Local energies for the transverse-field Ising model on a bow tie

The bonds ⟨ij⟩ are 1–2, 1–3, 2–3, 3–4, 3–5, 4–5. With Pauli matrices, H = Σ J ZᵢZⱼ − Σ h Xᵢ. Enclose the lowest eigenvalue E₀ for
  (a) J = 2 on 1–2, 4–5 and −2 elsewhere; h = 1 on site 3 and 4 elsewhere
  (b) J = 1; h = 4
  (c) J = 1; h = 1

Bounds are rounded outwards (lower ones down, upper ones up). Percentages come from the rounded numbers as printed.

(a) No off-diagonal element is positive, so by Perron–Frobenius some ground state is nonnegative and has every symmetry. Up to the site permutations (1 4 2 5) and (1 2), and flipping all spins, the amplitudes (with their weights) are ψ₁ on ↑↑↑↑↑ (2), ψ₂ on ↓↑↑↑↑ (8), ψ₃ on ↑↑↓↑↑ (2), ψ₄ on ↓↓↑↑↑ (4), ψ₅ on ↓↑↓↑↑ (8), ψ₆ on ↓↑↑↓↑ (8). The weight w counts the configurations that share an amplitude. H is symmetric for the squared norm Σ wψ², and ⟨H⟩ = Σ wψ(Hψ)/Σ wψ². On the amplitudes, H acts as
  (Hψ)₁ = −4ψ₁ − 16ψ₂ − ψ₃
  (Hψ)₂ = −4ψ₁ − 4ψ₂ − 4ψ₄ − ψ₅ − 8ψ₆
  (Hψ)₃ = −ψ₁ + 12ψ₃ − 16ψ₅
  (Hψ)₄ = −8ψ₂ + 3ψ₄ − 8ψ₅
  (Hψ)₅ = −ψ₂ − 4ψ₃ − 4ψ₄ + 4ψ₅ − 8ψ₆
  (Hψ)₆ = −8ψ₂ − 8ψ₅ − 5ψ₆
The row sums are −21, −21, −5, −13, −13, −21, so E₀ ≥ −21 (Gershgorin).

For any positive ψ, the lowest level is a weighted average of the entry-by-entry ratios Hψ/ψ, as the overlap of ψ with that nonnegative ground state shows. So the least ratio is a lower bound (Barta), while ⟨H⟩ is an upper bound. ψ = (6, 5, 2, 3, 3, 5) gives Hψ = (−106, −99, −30, −55, −53, −89), with ratios of about −17.67, −19.8, −15, −18.33, −17.67, −17.8. The least gives E₀ ≥ −99/5 = −19.8, and ⟨H⟩ = (−1272 − 3960 − 120 − 660 − 1272 − 3560)/(72 + 200 + 8 + 36 + 72 + 200) = −2711/147 ≤ −18.4421.

ψ = (19, 17, 6, 10, 9, 15) gives Hψ = (−354, −313, −91, −178, −165, −283), with ratios of about −18.63, −18.41, −15.17, −17.8, −18.33, −18.87. The least gives E₀ ≥ −283/15 ≥ −18.8667, and ⟨H⟩ = (−13452 − 42568 − 1092 − 7120 − 11880 − 33960)/(722 + 2312 + 72 + 400 + 648 + 1800) ≤ −18.4870.

ψ = (81, 72, 23, 41, 38, 65) gives Hψ = (−1499, −1334, −413, −757, −696, −1205), with ratios of about −18.51, −18.53, −17.96, −18.46, −18.32, −18.54. The least gives E₀ ≥ −241/13 ≥ −18.5385, and ⟨H⟩ = (−242838 − 768384 − 18998 − 124148 − 211584 − 626600)/(13122 + 41472 + 1058 + 6724 + 11552 + 33800) ≤ −18.4961.

Hence −18.5385 ≤ E₀ ≤ −18.4961, a gap of 0.29% of the trial energy's depth below the best unsymmetrized configuration (at −4). Numerically (uncertified) E₀ ≈ −18.4965, so the lower bound has over 99% of the slack.

(b) Now
  (Hψ)₁ = 6ψ₁ − 16ψ₂ − 4ψ₃
  (Hψ)₂ = −4ψ₁ + 2ψ₂ − 4ψ₄ − 4ψ₅ − 8ψ₆
  (Hψ)₃ = −4ψ₁ − 2ψ₃ − 16ψ₅
  (Hψ)₄ = −8ψ₂ − 2ψ₄ − 8ψ₅
  (Hψ)₅ = −4ψ₂ − 4ψ₃ − 4ψ₄ − 2ψ₅ − 8ψ₆
  (Hψ)₆ = −8ψ₂ − 8ψ₅ − 6ψ₆
The row sums are −14, −18, −22, −18, −22, −22, so E₀ ≥ −22.

ψ = (4, 5, 6, 5, 6, 6) gives Hψ = (−80, −98, −124, −98, −124, −124), with ratios of about −20, −19.6, −20.67, −19.6, −20.67, −20.67. The least gives E₀ ≥ −62/3 ≥ −20.6667, and ⟨H⟩ = (−640 − 3920 − 1488 − 1960 − 5952 − 5952)/(32 + 200 + 72 + 100 + 288 + 288) = −4978/245 ≤ −20.3183.

ψ = (50, 62, 79, 61, 78, 78) gives Hψ = (−1008, −1256, −1606, −1242, −1588, −1588), with ratios of about −20.16, −20.26, −20.33, −20.36, −20.36, −20.36. The least gives E₀ ≥ −1242/61 ≥ −20.3607, and ⟨H⟩ = (−100800 − 622976 − 253748 − 303048 − 990912 − 990912)/(5000 + 30752 + 12482 + 14884 + 48672 + 48672) ≤ −20.3312.

Hence −20.3607 ≤ E₀ ≤ −20.3312, a gap of 0.16% of the trial energy's depth below the best unsymmetrized configuration (at −2). Numerically E₀ ≈ −20.3314, so the lower bound has over 99% of the slack.

(c) Now
  (Hψ)₁ = 6ψ₁ − 4ψ₂ − ψ₃
  (Hψ)₂ = −ψ₁ + 2ψ₂ − ψ₄ − ψ₅ − 2ψ₆
  (Hψ)₃ = −ψ₁ − 2ψ₃ − 4ψ₅
  (Hψ)₄ = −2ψ₂ + ψ₄ − 2ψ₅
  (Hψ)₅ = −ψ₂ − ψ₃ − ψ₄ − 2ψ₅ − 2ψ₆
  (Hψ)₆ = −2ψ₂ − 2ψ₅ − 3ψ₆
The row sums are 1, −3, −7, −3, −7, −7, so E₀ ≥ −7.

ψ = (1, 2, 4, 2, 4, 4) gives Hψ = (−6, −11, −25, −10, −24, −24), with ratios −6, −5.5, −6.25, −5, −6, −6. The least gives E₀ ≥ −25/4 = −6.25, and ⟨H⟩ = (−12 − 176 − 200 − 80 − 768 − 768)/(2 + 32 + 32 + 16 + 128 + 128) = −1002/169 ≤ −5.9289.

ψ = (4, 7, 15, 6, 14, 14) gives Hψ = (−19, −38, −90, −36, −84, −84), with ratios of about −4.75, −5.43, −6, −6, −6, −6. The least gives E₀ ≥ −6, and ⟨H⟩ = (−152 − 2128 − 2700 − 864 − 9408 − 9408)/(32 + 392 + 450 + 144 + 1568 + 1568) ≤ −5.9364.

ψ = (19, 35, 82, 32, 76, 75) gives Hψ = (−108, −207, −487, −190, −451, −447), with ratios of about −5.68, −5.91, −5.94, −5.94, −5.93, −5.96. The least gives E₀ ≥ −5.96, and ⟨H⟩ = (−4104 − 57960 − 79868 − 24320 − 274208 − 268200)/(722 + 9800 + 13448 + 4096 + 46208 + 45000) ≤ −5.9414.

Hence −5.96 ≤ E₀ ≤ −5.9414, a gap of 0.47% of the trial energy's depth below the best unsymmetrized configuration (at −2). Numerically E₀ ≈ −5.9415, so the lower bound has over 99% of the slack.